Both bounds from the moments of r₁₂: masses 3/2 and 1 with the repulsion 1/(2r)

In the 3D continuum, two particles around a fixed centre have, in scaled units,
H = p₁²/3 + p₂²/2 − 1/r₁ − 1/r₂ + V, with V = 1/(2r₁₂).
Bound the lowest energy E.

Final and intermediate bounds are rounded outwards (lower ones down, upper ones up), with their terms rounded in the safe direction and Δ down. Gaps come from the printed bounds.

1. The bare state. Without V the ground state is φ = exp(−3r₁/2 − r₂), at −5/4, and the next level is 3/8 higher. That alone gives E ≥ −1.25. Convolving the two clouds gives u = r₁₂ the density −(20.736u − 12.96u²)e^(−2u) + (20.736u + 8.64u²)e^(−3u), so
⟨1/u⟩ = 0.744, ⟨u⟩ = 1.852, ⟨u²⟩ = 13/3, ⟨u³⟩ = 27491/2250, ⟨u⁴⟩ = 725/18, ⟨u⁵⟩ = 410329/2700.

2. Lower bounds. For any f(u), write ⟨f⟩φ as fφ plus a part orthogonal to φ. A state's overlap with the first is limited by its ⟨V⟩, and with the second by its excitation energy, through Cauchy–Schwarz. So E ≥ −5/4 + Δ whenever 0 < Δ < 3/8 and ⟨f⟩²/Δ ≥ ⟨f²/V⟩ + Var f/(3/8 − Δ).
f = 1 is Bazley's choice: ⟨1/V⟩ ≤ 3.704 allows Δ = 0.2699, so E ≥ −0.9801.
f = 1 − 0.1u: f² = 1 − 0.2u + 0.01u², ⟨f⟩ ≥ 0.8148, ⟨f²/V⟩ ≤ 2.2151 and Var f ≤ 0.009035. As 0.8148²/0.2865 ≥ 2.2151 + 0.009035/(3/8 − 0.2865), E ≥ −0.9635.
f = 1 − 0.14u + 0.01u²: f² = 1 − 0.28u + 0.0396u² − 0.0028u³ + 0.0001u⁴, ⟨f⟩ ≥ 0.78405, ⟨f²/V⟩ ≤ 2.0499 and Var f ≤ 0.008118. As 0.78405²/0.2869 ≥ 2.0499 + 0.008118/(3/8 − 0.2869), E ≥ −0.9631.

3. Upper bounds. The trial state g(u)φ lies ⟨(5/6)g′² + Vg²⟩/⟨g²⟩ above −5/4.
g = 1: E ≤ −5/4 + 0.372 = −0.878.
g = 1 + 0.35u: g² = 1 + 0.7u + 0.1225u² and g′² = 0.1225, so E ≤ −5/4 + (0.1021 + 0.83544)/2.8272 ≤ −0.9183.
g = 1 + 0.2u + 0.04u²: g² = 1 + 0.4u + 0.12u² + 0.016u³ + 0.0016u⁴ and g′² = 0.04 + 0.032u + 0.0064u², so E ≤ −5/4 + (0.1059 + 0.72757)/2.5207 ≤ −0.9193.

Result: −0.9631 ≤ E ≤ −0.9193. Relative to the trial energy's rise above step 1, 0.3307, the gaps are 18.4% (constant f), 13.4% (linear f) and 13.2% (quadratic f). A large basis gives −0.9292 (uncertified), 0.0339 above the lower bound and 0.0099 below the upper.